How much do the electrons of Ho⁴⁹⁺ repel?

Ho⁴⁹⁺ (argon-like holmium) has 18 electrons and a fixed nucleus, with H = Σᵢ(−½∇ᵢ² − 67/rᵢ) + W (continuum, nonrelativistic, atomic units), where W sums 1/rᵢⱼ over 153 pairs. Bound ⟨W⟩ and ⟨Σ1/rᵢ⟩ in an exact ground state, of energy E.

Bounds are rounded outwards (lower ones down, upper ones up). The gap and percentages come from the printed numbers.

The Hartree–Fock determinant [Ne] 3s² 3p⁶ ¹S gives E ≤ −9824. So for any number t, a lower bound L on H + tW gives, in the ground state, t⟨W⟩ ≥ L − E ≥ L + 9824. Smearing the 18 electrons to Gaussians of width s lowers their repulsion, and their difference from a screening charge (charges q shaped like exp(−r²/a²)) has a positive Coulomb energy. Dropping that square gives Onsager's inequality W ≥ Σᵢu(rᵢ) − D, with u(r) = maxₛ[Σq erf(r/√(a² + s²))/r − 1/(√(2π)s)] and D = ΣΣqq′/√(π(a² + a′²)). That leaves independent electrons, whose lowest levels we add up. At t = 0, (q, a) = (1.9, 0.023), (6.4, 0.066), (9.5, 0.19) gives D ≤ 1143.53 (the unrounded sum of self-energies near 62.6, 248, 189 and cross terms near 196, 106, 341). At a few radii, with one term for each Gaussian and the smeared electron's self-energy last, adding the terms as rounded:

r | best s | u(r) | screened charge 67 − ru
0.01 | 0.015 | 75 + 106 + 56 − 27 = 210 | 64.9
0.02 | 0.017 | 64 + 103 + 56 − 23 = 200 | 63.0
0.05 | 0.027 | 36.2 + 86.9 + 54.6 − 14.8 = 162.9 | 58.9
0.1 | 0.045 | 18.9 + 59.1 + 50.5 − 8.9 = 119.6 | 55.0
0.2 | 0.084 | 9.5 + 31.7 + 39.3 − 4.7 = 75.8 | 51.8
0.5 | 0.23 | 3.79 + 12.76 + 18.66 − 1.73 = 33.48 | 50.3

Lower bounds on the filled levels of −½∇² − 67/r + u are 1s² −2048.52, 2s² −431.15, 2p⁶ −419.66, 3s² −170.13, 3p⁶ −165.50, so E ≥ −8810.56 − 1143.53 ≥ −9955. That gap, 131 or 1.3% of the upper bound's size, gets divided by t, so t can't be small, while a large t distorts the atom.

The ground state's kinetic energy is |E| (virial theorem), so rescaling it gives the sharper 2|E| − t⟨W⟩ ≤ 2√(|E||L|). As |E| − √(|E||L|) grows with |E| here, 9824 may stand for |E|. The table shows both versions.

t | L | ⟨W⟩, plain | ⟨W⟩, rescaled
−1 | −10974 | ≤ 1150 | ≤ 1119
−0.95 | −10921 | ≤ 1155 | ≤ 1125
−0.7 | −10658 | ≤ 1192 | ≤ 1168
−0.5 | −10453 | ≤ 1258 | ≤ 1239
−0.2 | −10151 | ≤ 1635 | ≤ 1622
0.3 | −9667 | ≥ 523 | ≥ 525
0.7 | −9296 | ≥ 754 | ≥ 764
1 | −9028 | ≥ 796 | ≥ 812
1.5 | −8601 | ≥ 815 | ≥ 842
2 | −8200 | ≥ 812 | ≥ 848
3 | −7480 | ≥ 781 | ≥ 834

At t = −1, the repulsion is gone, and L = −67²(2/2 + 8/8 + 8/18). Hence ⟨W⟩ ≤ 2(9824 − √(9824 × 10974))/(−1) ≤ 1119.

At t = 2, with u and D multiplied by 3, (q, a) = (2.1, 0.025), (6.8, 0.079), (9, 0.27) gives 3D ≤ 2826.45 (the unrounded sum of self-energies near 211, 701, 359 and cross terms near 583, 236, 736) and, per electron, the lower bounds 1s² −1728.59, 2s² −219.90, 2p⁶ −192.38, 3s² −46.28, 3p⁶ −38.22, so H + tW ≥ −5373.14 − 2826.45 ≥ −8200. Hence ⟨W⟩ ≥ 2(9824 − √(9824 × 8200))/2 ≥ 848.

So 848 ≤ ⟨W⟩ ≤ 1119, around the determinant's 1092. The width is 25% of that value and 2.1 times the energy gap, and rescaling removed 19% of the plain interval. The virial theorem also gives 67⟨Σ1/rᵢ⟩ = ⟨W⟩ + 2|E|, so ⟨Σ1/rᵢ⟩ is between (848 + 19648)/67 ≥ 305.9 and (1119 + 19910)/67 ≤ 313.9. The determinant has 2 × 66.46 + 2 × 15.69 + 6 × 15.66 + 2 × 6.47 + 6 × 6.39 ≈ 309.5, subshell by subshell. The ratio of repulsion to nuclear attraction, ⟨W⟩/(⟨W⟩ + 2|E|), lies between 0.040 and 0.054.